Random pinning in a harmonic triangular bilayer: the zero-point energy

Atoms of mass 1 on the infinite triangular bilayer (one layer directly above the other) have one displacement x each. A site has 6 in-plane bonds and 1 interlayer bond. A bond costs ½K(x_i − x_j)², with K = 1 (in-plane) and 1 (interlayer), and each site has a tether 2x². Independently, with probability 1/4, each tether is removed.
Bound the quantum ground-state energy per atom, e, with ħ = 1.

Bounds and ranges, including those in percent, are rounded outwards (lower ends down, upper ends up). Gaps and other percentages come from the printed bounds.

Let ξ = 1 or 0 be the factor on a tether's stiffness, so that ξ_k = ⟨ξᵏ⟩ = 3/4 for every k ≥ 1. With D the force-constant matrix in mass-weighted coordinates, e = ½ tr √D per atom. This is 1.644574 to 1.644575 if every ξ = 1, and 1.289333 to 1.289348 if every ξ = 0. It is jointly concave in the ξ's and, as a trace norm, jointly convex in their square roots. By Jensen's inequality, the uniform crystal with ξ = 3/4 gives e ≤ 1.5650, and that with ξ = 9/16 = ⟨√ξ⟩² gives e ≥ 1.5020. Raising one ξ lowers D^(−1/2), and with it the slope of e in any other, so e is also concave in the probability. Two pure domains thus give e ≥ 3/4 × 1.644574 + 1/4 × 1.289333 ≥ 1.5557.

At most μ₀ = 1 mode per atom can have ω > 0. The moments μ_k = tr Dᵏ per atom are sums over closed walks on the atoms. Staying has the weight (7 + 4ξ)/m, and stepping along a bond −K/m. Using one tether j times brings a factor ξ_j:
μ₁ = 7 + 4ξ₁ = 10
μ₂ = 56 + 56ξ₁ + 16ξ₂ = 110
μ₃ = 478 + 672ξ₁ + 336ξ₂ + 64ξ₃ = 1282
μ₄ = 4250 + 7648ξ₁ + 5152ξ₂ + 224ξ₁² + 1792ξ₃ + 256ξ₄ = 15512

Now 2e sums ω over the modes, and μ_k sums ω²ᵏ. By Hölder's inequality, e ≤ ½√(μ₀μ₁) ≤ 1.5812 and e ≥ ½√(μ₁³/μ₂) ≥ 1.5075. Polynomials that are nonnegative for ω ≥ 0 and have no odd power beyond ω, summed over the modes, do better:
(ω − 3)⁴(ω² + 12ω + 45) = ω⁶ − 45ω⁴ + 1215ω² − 3888ω + 3645 ≥ 0, so 7776e ≤ 3645μ₀ + 1215μ₁ − 45μ₂ + μ₃, or e ≤ 1.5596.
ω(ω − 3)²(ω − 4)²(61ω³ + 854ω² + 4309ω + 8232) = 61ω⁸ − 3194ω⁶ + 64621ω⁴ − 762480ω² + 1185408ω ≥ 0, so 2370816e ≥ 762480μ₁ − 64621μ₂ + 3194μ₃ − 61μ₄, or e ≥ 1.5458.

Such polynomials with n double roots need the moments up to μ_2n, and the best roots are Gauss nodes. The moments are exact, from an expansion in the fluctuations of ξ with the listed number of terms.
n | μ_2n/μ_(2n−1) | terms | e ≥ | e ≤ | gap/upper bound | seconds from n − 1 to n
2 | 12.1 | 41 | 1.5512 | 1.5585 | 0.47% | 0.004
3 | 12.7 | 163 | 1.55624 | 1.55737 | 0.073% | 0.006
4 | 13.0 | 626 | 1.557046 | 1.557243 | 0.013% | 0.01
5 | 13.3 | 2324 | 1.557190 | 1.557228 | 0.0024% | 0.03
6 | 13.5 | 8471 | 1.557218 | 1.557226 | 0.00051% | 0.08
In all, 1.557218 ≤ e ≤ 1.557226.

The random mixture lies 0.093% to 0.094% above two pure domains. At other probabilities, with n = 9:
probability | μ₁ | μ₂ | e ≥ | e ≤ | excess over domains
0.1 | 10.6 | 120.8 | 1.609711 | 1.609712 | 0.040% to 0.042%
0.5 | 9 | 92 | 1.469149 | 1.469151 | 0.149% to 0.150%
0.75 | 8 | 74 | 1.380087 | 1.380106 | 0.140% to 0.143%
0.9 | 7.4 | 63.2 | 1.325893 | 1.325989 | 0.077% to 0.086%